Entropy of multiple bonds with restricted valence on the square lattice

Each edge of the infinite square lattice has a bond order from 0 to 2, and the four orders at a vertex must sum to 2, 4 or 7. All such assignments have weight 1. Bound κ = lim Z^(1/N), where Z sums these weights on a rectangle of N vertices, with the outgoing edges free. The entropy per vertex is ln κ.

Bounds are rounded outwards (lower ones down, upper ones up), and the gaps between them come from the printed numbers.

Let λₙ and μₙ be the growth factors of Z per row on an open strip and on a cylinder, with rows of n vertices. Building Z column by column instead uses a matrix S that is symmetric, because the weights are mirror symmetric. Rayleigh's principle for S, with half of a strip as trial vector, gives κ^(n−m) ≥ λₙ/λₘ for even m < n, and tr Sⁿ gives κⁿ ≤ μₙ for even n (Calkin–Wilf).

Each growth factor is the top eigenvalue of a transfer matrix T, in which a row stands for the n edges that lead to the next. Rows equivalent under spatial symmetry form one class. Entry (i, j) sums the weights of all rows of class j that can follow one of class i. Rows that are forbidden, or that nothing can follow, are left out.

With no vertices a row is one free edge, so λ₀ = 3.
Strip of 1, on 0, 1, 2: T = [4 4 4; 4 4 3; 4 3 3] has the characteristic factor x³ − 11x² − x + 4, so λ₁ ≈ 11.058.
Strip of 2, on 00, 01, 02, 11, 12, 22: T = [6 10 10 6 10 6; 5 11 9 5 10 4; 5 9 10 4 8 4; 6 10 8 6 8 3; 5 10 8 4 7 3; 6 8 8 3 6 3] maps (36, 33, 30, 31, 28, 26) to (1468, 1352, 1229, 1274, 1148, 1059), so 1059/26 ≤ λ₂ ≤ 1274/31. Numerically, λ₂ ≈ 40.941.
Cylinder of 2, joined both ways round, on 00, 01, 02, 11, 12, 22: T = [4 0 6 4 0 4; 0 7 1 0 6 0; 3 1 4 2 2 1; 4 0 4 4 0 3; 0 6 2 0 4 0; 4 0 2 3 0 3] maps (28, 11, 18, 24, 10, 20) to (396, 155, 255, 340, 142, 280), so 280/20 ≤ μ₂ ≤ 142/10. Numerically, μ₂ ≈ 14.133.
Strip of 3, on 000, 001, 002, 010, 011, 012, 020, 021, 022, 101, 102, 111, 112, 121, 122, 202, 212, 222: T = [9 14 16 6 16 12 6 12 16 7 12 8 16 7 14 6 6 9; 7 15 12 8 14 13 6 15 12 6 11 8 12 7 14 5 5 6; 8 12 12 6 13 11 8 12 14 5 10 6 11 5 11 5 5 6; 6 16 12 6 12 16 6 10 10 8 16 7 14 5 12 6 9 5; 8 14 13 6 15 12 5 10 10 8 12 7 14 6 9 5 6 4; 6 13 11 8 12 14 5 10 9 6 11 5 11 4 8 5 6 4; 6 12 16 6 10 10 5 12 10 7 14 5 12 5 10 9 5 6; 6 15 12 5 10 10 6 10 9 7 14 6 9 5 10 6 4 4; 8 12 14 5 10 9 5 9 10 5 11 4 8 4 8 6 4 4; 7 12 10 8 16 12 7 14 10 6 10 6 10 9 12 4 4 4; 6 11 10 8 12 11 7 14 11 5 9 5 9 6 10 4 4 4; 8 16 12 7 14 10 5 12 8 6 10 9 12 5 8 4 4 3; 8 12 11 7 14 11 6 9 8 5 9 6 10 4 7 4 4 3; 7 14 10 5 12 8 5 10 8 9 12 5 8 6 8 4 3 3; 7 14 11 6 9 8 5 10 8 6 10 4 7 4 7 4 3 3; 6 10 10 6 10 10 9 12 12 4 8 4 8 4 8 4 4 4; 6 10 10 9 12 12 5 8 8 4 8 4 8 3 6 4 4 3; 9 12 12 5 8 8 6 8 8 4 8 3 6 3 6 4 3 3] maps (51, 47, 43, 47, 44, 40, 43, 40, 37, 43, 39, 42, 38, 37, 34, 36, 34, 32) to (7757, 7148, 6500, 7121, 6710, 6049, 6469, 6039, 5570, 6571, 5953, 6327, 5704, 5644, 5207, 5423, 5115, 4815), so 5704/38 ≤ λ₃ ≤ 5207/34. Numerically, λ₃ ≈ 151.55.
Cylinder of 3, on 000, 001, 002, 011, 012, 022, 111, 112, 122, 222: T = [5 0 12 15 0 12 0 15 0 5; 0 14 2 0 22 2 5 1 11 1; 4 2 9 9 8 7 1 7 5 2; 5 0 9 14 4 8 0 11 2 2; 0 11 4 2 15 4 3 3 6 1; 4 2 7 8 8 6 0 6 2 2; 0 15 3 0 18 0 5 3 6 1; 5 1 7 11 6 6 1 6 3 1; 0 11 5 2 12 2 2 3 4 1; 5 3 6 6 6 6 1 3 3 1] maps (54, 47, 45, 47, 40, 38, 42, 40, 35, 34) to (2741, 2373, 2289, 2375, 2033, 1927, 2134, 2038, 1770, 1732), so 2373/47 ≤ μ₃ ≤ 2038/40. Numerically, μ₃ ≈ 50.724.

Each eigenvalue lies between a Rayleigh quotient and the largest ratio (Tv)ᵢ/vᵢ of a positive vector (Collatz–Wielandt), and what follows uses those enclosures unrounded, or the exact values. The table takes the best m, and gives the least gap so far in ln κ over the entropy, Δ ≈ 1.31 per vertex.
n | m | κ ≥ | κ ≤ | gap/Δ | time
1 | 0 | 3.6859 | – | – | <0.01 s
2 | 0 | 3.6941 | 3.7594 | 1.3% | <0.01 s
3 | 2 | 3.7016 | – | 1.2% | <0.01 s
4 | 2 | 3.70163 | 3.70176 | 0.0027% | <0.01 s
5 | 4 | 3.701675 | – | 0.0018% | <0.01 s
6 | 4 | 3.70167534 | 3.70167580 | 9.5×10⁻⁶% | 0.02 s
7 | 6 | 3.70167552 | – | 5.8×10⁻⁶% | 0.01 s
8 | 6 | 3.7016755226 | 3.7016755248 | 4.5×10⁻⁸% | 0.1 s

Parity matters here: λ₂/λ₁ = 3.70248 exceeds κ and μ₅^(1/5) = 3.70167459 is below κ. The trial vector may also weight the states 0, 1, 2 along each side of the strip: (15, 14, 13) lifts √(λ₂/λ₀) from 3.69418 to 3.70145, and (15, 14, 13) lifts √(λ₄/λ₂) from 3.70163993 to 3.70167479.

Altogether 1.30878556109 ≤ ln κ ≤ 1.30878556169. With activities exp(∓0.0001/2) for state 2, μ₈ gives κ ≤ 3.7015720068 and κ ≤ 3.7017790494. By convexity, with κ ≥ 3.7016755226, its share ρ of the edges obeys 0.279649 ≤ ρ ≤ 0.279672.